From D towards DQG, one inequality at a time: PbCl at 4.2 Å, (5e, 5o)

The bond is stretched from 2.49 to 4.2 Å. H is the Coulomb Hamiltonian of 5 electrons in the 5 natural orbitals of a ²B₂ CASSCF/def2-SVP (core potential on Pb) solution, with 17 inner orbitals (8 a₁, 1 a₂, 4 b₁, 4 b₂) kept full. This finite model is defined by its integrals in double precision, and its lower bounds say nothing about the continuum.

Orbitals (C2v labels; main atomic weights):
1 (a₁): Pb 6sσ
2 (a₁): σ; Cl 3p 62%, Pb 6p 38%
3 (b₂): Pb 6pπ
4 (a₁): σ*; Pb 6p 61%, Cl 3p 38%
5 (b₁): Pb 6pπ

The determinant Φ with occupations |22100⟩ and unpaired spins up lies at −651.0804 hartree. E is H's lowest doublet eigenvalue, in millihartree (mEh) from there, and −E will be called the correlation energy. Starting from the D lower bound, how much does each short violated inequality of type Q or G buy?

Energy bounds are rounded outwards (lower ones down, upper ones up). The gaps and percentages that follow come from the printed numbers.

⟨H⟩ is linear in the one- and two-electron density matrices (the moments), so its minimum under conditions that every state obeys is a lower bound, here certified in interval arithmetic. The minimizing moments are called the optimum. With annihilators a, occupations n = a†a and their total N, ⟨B†B⟩ ≥ 0 for any linear combination B of monomials aa (D), a†a† (Q) or a†a (G). With S_z = S = 1/2, the sum rules are ⟨X(N↑ − 3)⟩ = ⟨X(N↓ − 2)⟩ = ⟨XS₊⟩ = 0 for X = 1 or a†a.

Full CI (18 ²B₂ functions) gives a state Ψ with the leading weights |22100⟩ 0.692, |20120⟩ 0.187, |21110⟩ 0.109, |02102⟩ 0.0080, |00122⟩ 0.0022, |01112⟩ 0.0013 and occupations 1.976, 1.510, 1.000, 0.490, 0.023. Ψ proves E ≤ −83.235 and is numerically exact, so a lower bound's gap to that is its own slack. D gives E ≥ −1165.5, a gap of 1300% of the correlation energy, and DQG gives E ≥ −84.172 (1.1%, in 0.1 s). Each step below finds a few monomials that expose a violation in the last optimum, imposes the condition on all their combinations (a small block of its matrix), and minimizes again. Progress is given as a share of the way from D to DQG. Moments are uncertified, and those of the D optimum include the occupations 2.463, 1.675, 0.000, 0.862, 0.000.

Step 1. The optimum violates Q on orbital 1 [Pb 6sσ]. For B = a†₁↑a†₁↓, B†B = (1−n₁↑)(1−n₁↓) = 1 − n₁↑ − n₁↓ + n₁↑n₁↓ has the mean 0.012 in Ψ, but −1.451 in that optimum. Then E ≥ −772.0, up by 393.5, and 36% of the way.

Step 2. The optimum violates G on orbitals 1 [Pb 6sσ] and 2 [σ]. For B = a†₁↑a₂↑, B†B = (1−n₁↑)n₂↑ = n₂↑ − n₁↑n₂↑ has the mean 0.009 in Ψ, but −0.639 in that optimum. Then E ≥ −718.2, up by 53.8, and 41% of the way.

Step 3. The optimum violates G on orbitals 1 [Pb 6sσ], 2 [σ] and 4 [σ*]. Take B₁ = a†₂↑a₁↑ and B₂ = a†₄↑a₁↑.
rounded mean of | Ψ | after step 2
B₁†B₁ = n₁↑(1−n₂↑) = n₁↑ − n₁↑n₂↑ | 0.206 | 0.019
B₂†B₂ = n₁↑(1−n₄↑) = n₁↑ − n₁↑n₄↑ | 0.710 | −0.013
B₁†B₂ = −n₁↑a†₄↑a₂↑ | 0.170 | −0.986
The last column's −0.013 for B₂ is already impossible, and the cross term makes it worse. For B = B₁ + B₂, ⟨B†B⟩ = 0.019 − 0.013 − 2×0.986 = −1.966, against 1.256 in Ψ. Then E ≥ −607.0, up by 111.2, and 52% of the way.

Step 4. The optimum violates G on orbitals 1 [Pb 6sσ] and 3 [Pb 6pπ]. For B = a†₁↑a₃↑, B†B = (1−n₁↑)n₃↑ = n₃↑ − n₁↑n₃↑ has the mean 0.011 in Ψ, but −0.467 in that optimum. Then E ≥ −600.2, up by 6.8, and 52% of the way.

Step 5. The optimum violates G on orbitals 1 [Pb 6sσ], 2 [σ] and 4 [σ*]. Take B₁ = a†₄↑a₁↓ and B₂ = a†₂↑a₁↓.
rounded mean of | Ψ | after step 4
B₁†B₁ = n₁↓(1−n₄↑) = n₁↓ − n₁↓n₄↑ | 0.710 | 0.331
B₂†B₂ = n₁↓(1−n₂↑) = n₁↓ − n₁↓n₂↑ | 0.206 | −0.027
B₁†B₂ = −n₁↓a†₂↑a₄↑ | 0.170 | −0.687
The last column's −0.027 for B₂ is already impossible, and the cross term makes it worse. For B = B₁ + B₂, ⟨B†B⟩ = 0.331 − 0.027 − 2×0.687 = −1.070, against 1.256 in Ψ. Then E ≥ −557.0, up by 43.2, and 56% of the way.

Step 6. The optimum violates G on orbitals 1 [Pb 6sσ] and 5 [Pb 6pπ]. For B = a†₁↑a₅↑, B†B = (1−n₁↑)n₅↑ = n₅↑ − n₁↑n₅↑ has the mean 0.011 in Ψ, but −0.436 in that optimum. Then E ≥ −547.5, up by 9.5, and 57% of the way.

Step 7. The optimum violates G on orbitals 1 [Pb 6sσ] and 2 [σ]. Take B₁ = a†₂↑a₁↓ and B₂ = a†₁↑a₁↓.
rounded mean of | Ψ | after step 6
B₁†B₁ = n₁↓(1−n₂↑) = n₁↓ − n₁↓n₂↑ | 0.206 | 0.194
B₂†B₂ = (1−n₁↑)n₁↓ = n₁↓ − n₁↑n₁↓ | 0.000 | −0.117
B₁†B₂ = −n₁↓a†₁↑a₂↑ | −0.001 | 0.493
The last column's −0.117 for B₂ is already impossible, and the cross term makes it worse. For B = B₁ − B₂, ⟨B†B⟩ = 0.194 − 0.117 − 2×0.493 = −0.909, against 0.208 in Ψ. Then E ≥ −520.5, up by 27.0, and 60% of the way.

Step 8. The optimum violates Q on orbitals 2 [σ] and 4 [σ*]. Take B₁ = a†₂↑a†₂↓ and B₂ = a†₂↓a†₄↑.
rounded mean of | Ψ | after step 7
B₁†B₁ = (1−n₂↑)(1−n₂↓) = 1 − n₂↑ − n₂↓ + n₂↑n₂↓ | 0.190 | 0.010
B₂†B₂ = (1−n₂↓)(1−n₄↑) = 1 − n₂↓ − n₄↑ + n₂↓n₄↑ | 0.018 | −0.044
B₁†B₂ = (1 − n₂↓)a†₄↑a₂↑ | −0.059 | 0.318
The last column's −0.044 for B₂ is already impossible, and the cross term makes it worse. For B = B₁ − B₂, ⟨B†B⟩ = 0.010 − 0.044 − 2×0.318 = −0.670, against 0.326 in Ψ. Then E ≥ −489.2, up by 31.3, and 63% of the way.

Step 9. The optimum violates G on orbitals 1 [Pb 6sσ], 2 [σ] and 4 [σ*]. Take B₁ = a†₁↑a₂↓ and B₂ = a†₁↑a₄↓.
rounded mean of | Ψ | after step 8
B₁†B₁ = (1−n₁↑)n₂↓ = n₂↓ − n₁↑n₂↓ | 0.008 | −0.066
B₂†B₂ = (1−n₁↑)n₄↓ = n₄↓ − n₁↑n₄↓ | 0.003 | −0.067
B₁†B₂ = (1 − n₁↑)a†₂↓a₄↓ | 0.002 | −0.345
The last column's −0.067 for B₂ is already impossible, and the cross term makes it worse. For B = B₁ + B₂, ⟨B†B⟩ = −0.066 − 0.067 − 2×0.345 = −0.823, against 0.015 in Ψ. Then E ≥ −431.9, up by 57.3, and 68% of the way.

Step 10. The optimum violates G on orbitals 1 [Pb 6sσ] and 4 [σ*]. Take B₁ = a†₁↓a₁↑ and B₂ = a†₁↓a₄↑.
rounded mean of | Ψ | after step 9
B₁†B₁ = n₁↑(1−n₁↓) = n₁↑ − n₁↑n₁↓ | 0.000 | −0.003
B₂†B₂ = (1−n₁↓)n₄↑ = n₄↑ − n₁↓n₄↑ | 0.004 | −0.110
B₁†B₂ = (1 − n₁↓)a†₁↑a₄↑ | 0.000 | −0.333
The last column's −0.110 for B₂ is already impossible, and the cross term makes it worse. For B = B₁ + B₂, ⟨B†B⟩ = −0.003 − 0.110 − 2×0.333 = −0.779, against 0.004 in Ψ. Then E ≥ −419.1, up by 12.8, and 69% of the way.

Some later steps, taken in the same way:
step | type | the block's lowest eigenvalue | E ≥ | of the way | gap over −E
15 | Q | −0.24 | −400.9 | 71% | 382%
20 | Q | −0.21 | −350.2 | 75% | 321%
30 | Q | −0.14 | −296.6 | 80% | 256%
40 | G | −0.17 | −254.6 | 84% | 206%

At step 10, withdrawing the block of step 1, 2, 3, 4, 5, 6, 7, 8, 9 or 10 would cost under 0.1, 0.2, under 0.1, 4.0, 91.6, under 0.1, 43.1, 11.0, 68.1 or 12.8 mEh. After step 40, the whole matrices still have an eigenvalue of −0.50 in Q and −0.64 in G.